A spin glass with local fields on the square lattice, repeating every 24 sites

The infinite square lattice consists of the integer points (x, y), with metric R² = x² + y². Spins σ = ±1 have H = −Σ J σσ′ − Σ η σ, with bonds on the pairs at R² = 1. The couplings have periods (6,0) and (0,4). Counting x from 0 along each row, the rows y = 0 to 3 of a cell are abcdef, ghijkl, mnopqr, stuvwx. Two letters name a bond, which may cross into the next cell. Unless listed, J = 1 and η = 0.

Sample 1: J = −1 on ag, cu, jp, qw, rx, st; η = −1 on v, x; η = −2 on n; η = 2 on f, j, o, t, u.
Sample 2: J = −1 on as, bt, gh, kq; η = 1 on c; η = −2 on l; η = 2 on f, n.
Sample 3: J = −1 on bt, no, op, qr, qw; η = −1 on d, f; η = 1 on e, g; η = −2 on b, c, j, v; η = 2 on p, q, s.
Sample 4: J = −1 on ab, ef, kl, ms, rx; η = −1 on q; η = 1 on a, n, x; η = −2 on u; η = 2 on d, e, k.

Bound each sample's ground-state energy per cell, E₀, over all configurations of the infinite lattice.

Per cell, E = −S + 2W, where S is the sum of the strengths |J| and |η|, and W is that sum over the broken (positive) terms. A loop with a negative product of J, or a path [a…b] with a negative product of J and its two end fields, must break one of these terms. If such loops and paths are weighted so that those through each term add to at most its strength, their total weight is at most W. Those tried here repeat no letter, paths have at most 6 terms, and loops must close in the infinite lattice.

Sample 1 has S = 62. Its shortest candidates have 3 terms ([fx], [no], [nt], [uv]), and the best weights give W ≥ 4. Breaking fx, no, nt, uv in every cell would pay for these, but gives abhg no break. Allowing up to 4, 5 terms (21, 44 candidates) gives 19/2, 10.
The certificate puts weight 1 on [fx], [nt], [no], [uv], abts, aflg, mrxs, pqwv, [jpo], [jdcu]. So E₀ ≥ −62 + 2·10 = −42.
Setting σ = +1 on the whole cell breaks ag, cu, jp, qw, rx, st, n, v, x (a single letter is a field), so W = 10 and E₀ = −42. The shortest loops and paths proved 40% of W.

Sample 2 has S = 55. Its shortest candidate has 3 terms ([fl]), and the best weights give W ≥ 1. Breaking fl in every cell would pay for it, but gives abhg no break. Allowing up to 4, 5 terms (7, 13 candidates) gives 5, 6.
The certificate puts weight 1 on [fl], afxs, bcut, ghnm, jkqp, [fekl]. So E₀ ≥ −55 + 2·6 = −43.
Setting σ = +1 on the whole cell breaks as, bt, gh, kq, l, so W = 6 and E₀ = −43. The shortest loops and paths proved 17% of W.

Sample 3 has S = 66. Its shortest candidates have 3 terms ([de], [ef], [jp], [pv]), and the best weights give W ≥ 3. Breaking jp, pv, e in every cell would pay for these, but gives abts no break. Allowing up to 4 terms (30 candidates) gives 9.
The certificate puts weight 1 on [de], [jp], [pv], bcut, hion, klrq, [bhg], [bas], [fxs]. So E₀ ≥ −66 + 2·9 = −48.
Setting σ = +1 only on p, q breaks bt, jp, kq, no, pv, e, g, s, so W = 9 and E₀ = −48. The shortest loops and paths proved 33% of W.

Sample 4 has S = 60. Its shortest candidate has 3 terms ([kq]), and the best weights give W ≥ 1. Breaking kq in every cell would pay for it, but gives abhg no break. Allowing up to 4, 5 terms (16, 46 candidates) gives 7, 8.
The certificate puts weight 1 on [kq], abhg, mnts, qrxw, [dvu], [efx], [nou], [aflk]. So E₀ ≥ −60 + 2·8 = −44.
Setting σ = +1 on the whole cell breaks ab, ef, kl, ms, rx, q, u, so W = 8 and E₀ = −44. The shortest loops and paths proved 13% of W.

All this took 0.2 s, with the cell's loops and paths already listed.